Delsarte–Yudin and Cohn–Woo three-point bounds for 10 particles on the sphere S² with the logarithmic repulsion −ln r

N = 10 classical particles lie on the unit sphere in ℝ³, and r is the chord between two. The energy E sums −ln r over all 45 pairs, and E₀ is its minimum.

Bounds are rounded outwards (lower ones down, upper ones up). The percentages that pairs and triples leave or close come from the printed bounds.

With t = x·y = 1 − r²/2, a pair has f(t) = −½ ln(2 − 2t). The zonal polynomials of S² are P₁ = t, P₂ = (3t² − 1)/2, P₃ = (5t³ − 3t)/2, P₄ = (35t⁴ − 30t² + 3)/8, P₅ = (63t⁵ − 70t³ + 15t)/8, … By the addition theorem, each structure factor S_k = 1 + (1/5) Σ_pairs P_k(t) is a sum of squares. For h = Σ c_k P_k,
E = 50 c₀ − 5 h(1) + Σ_pairs (f − h) + 5 Σ_(k≥1) c_k S_k,
so E₀ ≥ 50 c₀ − 5 h(1) if h ≤ f and c₁, c₂, … ≥ 0.

Where should h touch f? The uniform moments are ⟨t^j⟩ = 0, 1/3, 0, 1/5, 0, … If S₁ to S_m vanished, a particle's 9 partners would have Σ t^j = 10⟨t^j⟩ − 1 = −1, 7/3, −1, 1, −1, … up to j = m. Rule m, the Gauss or Radau quadrature for these sums, puts w partners at each root t of a polynomial. As f's derivatives are nonnegative, its Hermite interpolant there is an h ≤ f. Each has c_k ≥ 0, and proves E₀ ≥ 5 Σ w f. The last column is the rule's own 1 + Σ w P_(m+1)(t), which no real configuration can make negative. All entries are calculated from the unrounded t and w.
m | polynomial | t (w) | f(t) | lower bound | S_(m+1)
1 | 9t + 1 | −1/9 (9) | −0.3993 | −17.97 | −3.3
2 | (t + 1)(6t − 1) | −1 (2.14), 1/6 (6.86) | −0.6931, −0.2554 | −16.184 | −2.8
3 | 9t² + 3t − 2 | −2/3 (4), 1/3 (5) | −0.6020, −0.1438 | −15.6358 | −0.65
4 | (t + 1)(5t² + t − 1) | −1 (0.56), −0.558 (3.79), 0.358 (4.66) | −0.6931, −0.5684, −0.1248 | −15.5906 | 2.1
At m = 5, 5t³ + 15t² + 3t − 3 has a root outside (−1, 1). Rule 4 has S₆ = 3.6, S₇ = −1.3, S₈ = 0.61, S₉ = 0.67, S₁₀ = 1.4. Imposing S_k ≥ 0 up to k = 18 gives −15.5851.

For an explicit h of degree 4, round the nodes to −1, −0.55, −0.55, 0.35, 0.35 (doubled where h is tangent). Calculated unrounded and shown to 5 decimals, f's divided differences are
order 0: −0.69315, −0.5657, −0.5657, −0.13118, −0.13118
order 1: 0.28321, 0.32258, 0.4828, 0.76923
order 2: 0.08748, 0.17802, 0.31826
order 3: 0.06707, 0.15582
order 4: 0.06574
h = −0.69315 + 0.28321(t + 1) + 0.08748(t + 1)(t + 0.55) + 0.06707(t + 1)(t + 0.55)² + 0.06574(t + 1)(t + 0.55)²(t − 0.35)
= −0.34849 + 0.50049t + 0.2722t² + 0.18212t³ + 0.06574t⁴
= −0.24461 + 0.60976 P₁ + 0.21904 P₂ + 0.07285 P₃ + 0.01503 P₄.
Here f − h = (t + 1)(t + 0.55)²(t − 0.35)² f⁽⁵⁾(ξ)/120 ≥ 0, h(1) = 0.6721 and E₀ ≥ −15.591.

Could real particles follow rule 4? Call its shells A, B, C. The polynomials ℓ_a = Σ ℓ_ak P_k that are 1 on shell a and 0 on the others are 0.2222 + 0.3333 P₁ + 1.1111 P₂, 0.0616 − 1.5851 P₁ − 1.6466 P₂, 0.7162 + 1.2517 P₁ + 0.5355 P₂. Sums of their products would be uniform averages, so a pair in shell c, at t, would carry 10 Σ ℓ_ak ℓ_bk P_k(t)/n_k − ℓ_a(1)δ_bc − ℓ_b(1)δ_ac triangles with the other sides a and b, where n_k = 1, 3, 5 counts harmonics. The table uses the unrounded t and ℓ, and takes each triangle on one of its sides.
ab on c | Gram determinant | count
AA on A | −4 | −0.741
AB on A | −2.428 | 1.409
AC on A | −0.412 | −1.113
BB on A | −1.247 | −2.914
BC on A | −0.04 | 5.291
CC on A | −0.513 | 0.48
BB on B | −0.283 | 1.526
BC on B | 0.472 | 1.687
CC on B | 0.288 | 2.195
CC on C | 0.707 | 1.817
The count is negative for AA on A, AC on A and BB on A. The count is positive, although a negative determinant forbids the triangle, for AB on A, BC on A, CC on A and BB on B.

For three distinct particles x, y, z let u = x·y, v = x·z, p = y·z − uv and q = (1 − u²)(1 − v²). The zonal polynomials of the azimuths about x become Q₀ = 1, Q₁ = p, Q₂ = 2p² − q, Q₃ = 4p³ − 3pq, Q₄ = 8p⁴ − 8p²q + q², Q₅ = 16p⁵ − 20p³q + 5pq², … Averaged over triples, M_k[i, j] = 8⟨u^i v^j Q_k⟩ + ⟨u^(i+j) (1 − u²)^k⟩ is positive semidefinite, by the same addition theorem, and the Gram determinant requires q ≥ p². A semidefinite program adds this up to total degree D, and interval arithmetic verifies its bound.
D | moments | nearest shells t (w) with w > 0.06, uncertified | lower bound | seconds
8 | 40 | …, −0.77 (1.3), −0.64 (0.8), −0.42 (2), 0.14 (0.3), 0.38 (4.2) | −15.5781 | 0.3
10 | 66 | …, −0.77 (1.6), −0.5 (2.3), −0.02 (0.6), 0.28 (1.6), 0.41 (2.8) | −15.56691 | 0.5
12 | 101 | …, −0.6 (2.1), −0.31 (1), 0.2 (1.3), 0.4 (3.2), 0.52 (0.1) | −15.56495 | 1.3
14 | 146 | …, −0.47 (1.4), −0.16 (0.5), 0.22 (1.5), 0.41 (3), 0.52 (0.1) | −15.563557 | 4.1
16 | 203 | …, −0.57 (0.8), −0.4 (1.3), 0.16 (1.1), 0.25 (0.7), 0.42 (3.1) | −15.5631470 | 15

The best of 1000 numerical descents has, numerically, the point group D4d and 2 kinds of site (8 + 2). Its pairs lie at t = −1 (×1), −0.759 (×8), −0.646 (×4), −0.420 (×8), 0.177 (×8), 0.405 (×8), 0.420 (×8), where f = −0.6931, −0.6289, −0.5959, −0.5221, −0.2493, −0.08674, −0.07379 (at the unrounded t). Its verified energy gives −15.5631470 ≤ E₀ ≤ −15.5631233. Random positions average −8.692, so the correlation energy (the amount that the upper bound saves) is 6.871. Pairs alone leave 0.32% of the correlation energy. Triples close 31.9% of that at D = 8, 82.8% at D = 10, 91.7% at D = 12, 98.0% at D = 14 and 99.9% at D = 16, leaving 0.00034%.

At D = 10 the gain over pairs (uncertified) falls to 8% without M₁, 33% without M₂ and 72% without M₃. It stays above 95% without any one of q ≥ p², M₀, M₄ and M₅. At D = 16, no pair's slack can exceed the gap, so interval bounds on it show that a ground state has every r ≥ 0.76.